Two fermions and an impurity in a one-dimensional trap

Two identical fermions A of mass 1 and an atom B of mass 4 move on a continuous line, each in a harmonic trap with ħ = ω = 1. Pairs repel by gδ(x − x′), with g(AB) = 10. E is the second level of odd parity of the internal motion, without the centre of mass's ½.

Bounds are rounded outwards (lower ones down, upper ones up). Gaps come from the printed numbers.

In mass-scaled coordinates this is a plane oscillator, where a pair of reduced mass μ makes a δ line of strength γ = g√μ: 10√(4/5) = 8.9443 for AB. Each ordering fills a wedge of angle φ, with cos²φ = (1/2) × (4/5)/1² = 2/5 (50.768°) for AAB and cos²φ = (4/5) × (4/5)/4² = 1/25 (78.463°) for ABA. Free levels are 2, 4, 4, 6, 6, 6, 8, 8, …, and hard cores on all three pairs give 1 + 180°/50.768° in AAB, so 4 ≤ E ≤ 4.546.

In the free states with (2, 1) and (0, 3) quanta along and across AA, √π V = 2 × 8.9443 × [[3/10, 0.2078], [0.2078, 9/25]] ≈ [[5.367, 3.717], [3.717, 6.440]], with eigenvalues 2.148 and 9.659, so first order estimates 4 + 2.148/√π = 5.212, beyond even the hard-core value.

Weinstein weakens each line by letting it act on only n Hermite modes. With G their free resolvent, each negative eigenvalue of 1/γ + G(ε) is a level lifted above ε. One mode for each line lifts this level by less than 0.01.

Rayleigh–Ritz with polynomials in each wedge's polar coordinates gives upper bounds. Gaps are relative to the shift from 4, about 0.428.
n | trial functions | lower | upper | gap | time
1 | hard cores | 4.00 | 4.55 | 129% | 40 ms
2 | hard cores | 4.42 | 4.55 | 30% | 40 ms
4 | 40 | 4.42744 | 4.42756 | 0.028% | 50 ms
8 | 84 | 4.4274982 | 4.4275024 | 0.00098% | 70 ms
16 | 180 | 4.42750180 | 4.42750220 | 9.3×10⁻⁵% | 0.10 s
So 4.42750180 ≤ E ≤ 4.42750220.

The same methods enclose the other low levels of this symmetry.
level | free | bounds (lower at n = 8) | all cores hard
lowest | 2 | [3.144639, 3.144670] | 1 + 180°/78.463° ≈ 3.294 in ABA
third | 4 | [5.11244, 5.11256] | 3 + 180°/78.463° ≈ 5.294 in ABA
fourth | 6 | [6.409844, 6.409865] | 3 + 180°/50.768° ≈ 6.546 in AAB
fifth | 6 | [7.08529, 7.08559] | 5 + 180°/78.463° ≈ 7.294 in ABA
sixth | 6 | [7.568977, 7.568978] | 1 + 540°/78.463° ≈ 7.882 in ABA

Scaling all couplings:
g(AB) | lower at n = 16 | upper
1 | 4.1110493 | 4.1110494
5 | 4.3398774 | 4.3398778
20 | 4.4825593 | 4.4825598
100 | 4.5323029 | 4.5323033